9 + 4 + 3 unequal charges on the sphere S² with the Yukawa repulsion exp(−2r)/r

16 classical particles lie on the unit sphere in ℝ³: 9 of kind A with charge q = 1, 4 of kind B with charge q = 3 and 3 of kind C with charge q = 10. A pair at chord distance r has the energy qq′ times exp(−2r)/r. Enclose the lowest total energy E₀.

Bounds are rounded outwards (lower ones down, upper ones up). Unless stated otherwise, gaps come from the printed bounds.

Write exp(−2r)/r as f(t), with t = x·y = 1 − r²/2. The zonal polynomials of S² are P₁ = t, P₂ = (3t² − 1)/2, P₃ = (5t³ − 3t)/2, P₄ = (35t⁴ − 30t² + 3)/8, … By the addition theorem, Σ_ij z_i z_j P_k(t_ij) ≥ 0 for any weights z.

First take z = q. Then any h = Σ c_k P_k ≤ f with c₁, c₂, … ≥ 0 gives E₀ ≥ [2601c₀ − 345h(1)]/2, as Σq = 51 and Σq² = 345. That is the Delsarte–Yudin problem for M = 867/115 ≈ 7.539 equal particles. If their low multipoles vanished, a particle's partners would have Σ t^j = M⟨t^j⟩ − 1, with the uniform average ⟨t^j⟩, that is −1, 1.513, −1, 0.5078, … The best h of degree m touches f at the nodes t of their Gauss or Radau rule, with weights w, and proves 172.5 Σ w f. The table uses the unrounded t and w.
m | t (w) | f(t) | lower bound
1 | −0.153 (6.54) | 0.03160 | 35.6
2 | −1 (1.47), 0.093 (5.07) | 0.009158, 0.05018 | 46.1
3 | −0.757 (2.38), 0.192 (4.16) | 0.01256, 0.06183 | 49.5

A single h touches f at the same t for all pairs, whatever their charges. Instead give pairs of the kinds a and b their own h_ab = c_ab + Σ G_k[a, b] P_k ≤ f. If the matrices G_k are positive semidefinite, each multipole term T_k = ½ Σ_ij q_i q_j G_k[a_i, a_j] P_k(t_ij) is nonnegative, and E is a constant plus Σ_pairs qq′(f − h_ab) + Σ T_k. A certificate of degree 3, checked in interval arithmetic, is
h_AA = 0.09172 + 0.2272 P₁ + 0.1979 P₂ + 0.1443 P₃
h_AB = 0.09442 + 0.198 P₁ + 0.1611 P₂ + 0.0931 P₃
h_AC = 0.08314 + 0.139 P₁ + 0.0894 P₂ + 0.0338 P₃
h_BB = 0.09169 + 0.1727 P₁ + 0.1312 P₂ + 0.0604 P₃
h_BC = 0.07693 + 0.1211 P₁ + 0.0728 P₂ + 0.0219 P₃
h_CC = 0.06162 + 0.0851 P₁ + 0.0404 P₂ + 0.008 P₃
The G_k pass an exact positivity test, with determinants 1.7×10⁻⁹, 4.4×10⁻¹¹, 2.7×10⁻⁹. The constant is qq′c_ab for each pair, less ½q² Σ_k G_k[a, a] for each particle:
E₀ ≥ 36 × 0.09172 + 108 × 0.09442 + 270 × 0.08314 + 54 × 0.09169 + 360 × 0.07693 + 300 × 0.06162 − 4.5 × 0.5694 − 18 × 0.3643 − 150 × 0.1335 = 57.93444.

Semidefinite programs give the best certificates. The middle columns are the dual optimum's nearest shell with at least 0.05 partners, as t (partners), and are uncertified.
degree | A around A | A around B | A around C | B around B | B around C | C around C | lower bound | seconds
1 | 0.075 (8) | 0.033 (9) | −0.102 (9) | −0.011 (3) | −0.15 (4) | −0.302 (2) | 36.8 | 0.09
2 | 0.42 (6.52) | 0.36 (8.06) | 0.169 (5.86) | 0.295 (2.12) | 0.09 (2.91) | −0.158 (2) | 49.9 | 0.1
3 | 0.649 (5.75) | 0.57 (3.68) | 0.304 (5.01) | 0.483 (1.99) | 0.197 (2.66) | −0.129 (1.58) | 57.97 | 0.2
4 | 0.732 (4.65) | 0.635 (2.23) | 0.332 (5.52) | 0.528 (2.32) | 0.21 (2.43) | −0.15 (1.58) | 60.30 | 0.2
6 | 0.794 (2.17) | 0.665 (2.46) | 0.446 (4.97) | 0.522 (1.36) | 0.245 (2.71) | −0.067 (0.43) | 62.506 | 0.3
10 | 0.796 (1.09) | 0.683 (2.79) | 0.458 (5.62) | 0.541 (1.21) | 0.262 (2.22) | −0.495 (2) | 62.790 | 0.7
18 | 0.796 (1.1) | 0.683 (2.75) | 0.458 (5.63) | 0.541 (1.26) | 0.262 (2.21) | −0.492 (2) | 62.792 | 1.7

The best of 800 numerical descents (point group C2) has its nearest pairs in these ranges (up to four in a row).
pairs | t (partners) | energy of all such pairs
A around A | 0.84 to 0.81 (0.89), 0.75 to 0.73 (0.89), 0.27 to 0.21 (0.89), 0.12 (0.44) | 4.23040
A around B | 0.71 to 0.64 (2), 0.58 (0.5), 0.32 (0.5), 0.17 (0.5) | 9.64920
A around C | 0.5 to 0.45 (4.67), 0.05 (0.67), −0.06 (0.67), −0.4 (0.67) | 20.62114
B around B | 0.55 (1), −0.18 (0.5), −0.83 (1), −0.91 (0.5) | 3.44968
B around C | 0.31 to 0.21 (2.67), −0.44 (0.67), −0.64 (0.67) | 19.65295
C around C | −0.47 (1.33), −0.56 (0.67) | 5.44275
So 62.792 ≤ E₀ ≤ 63.047. Relative to the upper bound, the gap is 21% with a single h of degree 3, and with matrices 42% at degree 1, 21% at 2, 8.1% at 3, 4.4% at 4, 0.86% at 6, 0.41% at 10 and 0.40% at 18.

From unrounded values, the last gap comes from f − h on AC pairs (15%), f − h on AB pairs (14%), f − h on AA pairs (12%), T₆ (9%) and other terms, each no larger (50% in all). In the degree-18 certificate, the top eigenvectors of G₁, G₂, …, times the charges, weight a C 5.28, 3.65, 1.88, 0.27, −0.91, −1.41, −1.13, −0.09 times as much as an A, against the charge ratio 10.